The order of the low levels of BHe₂⁷⁺ (isosceles triangle with apex angle 90°, R = 1.5 bohr)

Two electrons move in the continuum around fixed nuclei: He(1) and He(2) are each a distance R from B, at an angle of 90°, where R = 1.5. In atomic units Ĥ = h₁ + h₂ + 1/r₁₂, with h = −∇²/2 − 2/r_He(1) − 5/r_B − 2/r_He(2). Energies omit the nuclear repulsion, 2·10/1.5 + 4/2.121 ≈ 15.219. The point group is C2v, with He(1) at (0, 1.06, −0.59), B at (0, 0, 0.47) and He(2) at (0, −1.06, −0.59). Levels are numbered 1¹A₁, 2¹A₁, … in each sector. How much of their order can be proved?

Bounds are rounded outwards (lower ones down, upper ones up). Gaps come from the printed numbers.

The states of h below −1.96 are counted by the eigenvalues above 1 of its Birman–Schwinger kernel. Expanding that in 1950 Sturmians, with a bound on the rest, shows that eigenvalue number 29 is at most 0.978, so there are only 28: 12×a₁ + 7×b₂ + 6×b₁ + 3×a₂. Gaussian orbitals |i⟩ approximate those, and b₁ + 4×a₁ + 2×b₂ more allow for correlation. Bounds on their residuals prove h ≥ Σ eᵢ|i⟩⟨i| − 1.96(1 − P), where P projects on all 35. These are the main ones used below, with their radius about the centre of charge, their mean inverse distance from each kind of centre (which shows where they sit) and their e:

orbital | √⟨r²⟩ | ⟨1/r_He(1)⟩ | ⟨1/r_B⟩ | e
1a₁ | 0.578 | 0.67 | 5.00 | −15.181
2a₁ | 1.05 | 1.13 | 1.07 | −6.891
1b₂ | 1.17 | 1.16 | 0.97 | −6.489
1b₁ | 1.06 | 0.65 | 1.30 | −5.617
3a₁ | 1.3 | 0.58 | 1.31 | −5.217
2b₂ | 1.3 | 0.96 | 1.10 | −4.897
4a₁ | 1.4 | 1.03 | 1.09 | −4.567
5a₁ | 1.5 | 0.74 | 0.73 | −3.964
2b₁ | 1.6 | 0.65 | 0.77 | −3.702
1a₂ | 1.6 | 0.66 | 0.69 | −3.650

Without repulsion a configuration has its bare energy, the sum of its e. A state with an electron outside P is only known to lie above −15.181 − 1.96 = −17.141, a ceiling on every bound from these orbitals. Bazley's projection restores part of the repulsion: by Cauchy–Schwarz, 1/r₁₂ is at least the operator that is (Q r₁₂ Q)⁻¹ on a set Q of configurations and 0 elsewhere, so that replacement lowers every level. Here Q holds all 1225 products, and the true Ĥ in the same space gives upper bounds (12 s). Each gap is relative to the level's distance below the one-electron ion at −15.173.

level | leading configuration (uncertified) | its bare energy | lower | upper | gap
1¹A₁ | (1a₁)² 98% | −15.181 − 15.181 = −30.362 | −27.684 | −27.365 | 2.6%
1³A₁ | 1a₁ 2a₁ 98% | −15.181 − 6.891 = −22.072 | −21.200 | −21.173 | 0.45%
2¹A₁ | 1a₁ 2a₁ 96% | −15.181 − 6.891 = −22.072 | −21.126 | −21.073 | 0.90%
1³B₂ | 1a₁ 1b₂ 97% | −15.181 − 6.489 = −21.670 | −20.825 | −20.792 | 0.59%
1¹B₂ | 1a₁ 1b₂ 96% | −15.181 − 6.489 = −21.670 | −20.796 | −20.753 | 0.77%
1³B₁ | 1a₁ 1b₁ 97% | −15.181 − 5.617 = −20.798 | −19.721 | −19.679 | 0.93%
1¹B₁ | 1a₁ 1b₁ 95% | −15.181 − 5.617 = −20.798 | −19.637 | −19.560 | 1.8%
2³A₁ | 1a₁ 3a₁ 96% | −15.181 − 5.217 = −20.398 | −19.373 | −19.336 | 0.89%
3¹A₁ | 1a₁ 3a₁ 93% | −15.181 − 5.217 = −20.398 | −19.274 | −19.195 | 2.0%
2³B₂ | 1a₁ 2b₂ 95% | −15.181 − 4.897 = −20.078 | −19.128 | −19.072 | 1.4%
2¹B₂ | 1a₁ 2b₂ 92% | −15.181 − 4.897 = −20.078 | −19.048 | −18.955 | 2.5%
3³A₁ | 1a₁ 4a₁ 96% | −15.181 − 4.567 = −19.748 | −18.919 | −18.871 | 1.3%
4¹A₁ | 1a₁ 4a₁ 90% | −15.181 − 4.567 = −19.748 | −18.821 | −18.721 | 2.8%
4³A₁ | 1a₁ 5a₁ 95% | −15.181 − 3.964 = −19.145 | −18.477 | −18.446 | 0.95%
5¹A₁ | 1a₁ 5a₁ 89% | −15.181 − 3.964 = −19.145 | −18.455 | −18.412 | 1.3%
2³B₁ | 1a₁ 2b₁ 95% | −15.181 − 3.702 = −18.883 | −18.207 | −18.157 | 1.7%
1³A₂ | 1a₁ 1a₂ 98% | −15.181 − 3.650 = −18.831 | −18.199 | −18.155 | 1.5%
1¹A₂ | 1a₁ 1a₂ 98% | −15.181 − 3.650 = −18.831 | −18.198 | −18.152 | 1.5%
2¹B₁ | 1a₁ 2b₁ 93% | −15.181 − 3.702 = −18.883 | −18.186 | −18.117 | 2.3%

The same calculation puts every other level at −17.979 or above, so exactly 10·1 + 9·3 = 37 states lie lower, counting each level's spin and spatial degeneracy. The proved order is 1¹A₁ < 1³A₁ < 2¹A₁ < {1³B₂, 1¹B₂} < 1³B₁ < 1¹B₁ < 2³A₁ < 3¹A₁ < 2³B₂ < 2¹B₂ < 3³A₁ < 4¹A₁ < {4³A₁, 5¹A₁} < {2³B₁, 1³A₂, 1¹A₂, 2¹B₁}, with overlapping enclosures in braces.

Separate Temple–Lehmann bounds with correlated Gaussians narrow 1¹A₁ to [−27.3814123, −27.3813959], 1³A₁ to [−21.175191, −21.174975] and 1³B₂ to [−20.794347, −20.794175].

Where one configuration makes up at least half of both a triplet and a singlet of the same symmetry, the best of these enclosures test Hund's rule. The means are those of the pure configuration in each spin:

configuration | levels | ⟨r₁₂⟩ | ⟨1/r₁₂⟩ | singlet − triplet | lower level
1a₁ 2a₁ | 1³A₁, 2¹A₁ | 1.26, 1.23 | 0.926, 1.06 | [0.048975, 0.102191] | triplet
1a₁ 1b₂ | 1³B₂, 1¹B₂ | 1.29, 1.26 | 0.916, 0.996 | [−0.001825, 0.041347] | undecided
1a₁ 1b₁ | 1³B₁, 1¹B₁ | 1.03, 0.971 | 1.17, 1.35 | [0.042, 0.161] | triplet
1a₁ 3a₁ | 2³A₁, 3¹A₁ | 1.10, 1.05 | 1.10, 1.30 | [0.062, 0.178] | triplet
1a₁ 2b₂ | 2³B₂, 2¹B₂ | 1.29, 1.25 | 0.997, 1.14 | [0.024, 0.173] | triplet
1a₁ 4a₁ | 3³A₁, 4¹A₁ | 1.44, 1.42 | 0.872, 1.04 | [0.050, 0.198] | triplet
1a₁ 5a₁ | 4³A₁, 5¹A₁ | 1.66, 1.65 | 0.709, 0.735 | [−0.009, 0.065] | undecided
1a₁ 2b₁ | 2³B₁, 2¹B₁ | 1.66, 1.65 | 0.733, 0.777 | [−0.029, 0.090] | undecided
1a₁ 1a₂ | 1³A₂, 1¹A₂ | 1.65, 1.65 | 0.691, 0.696 | [−0.043, 0.047] | undecided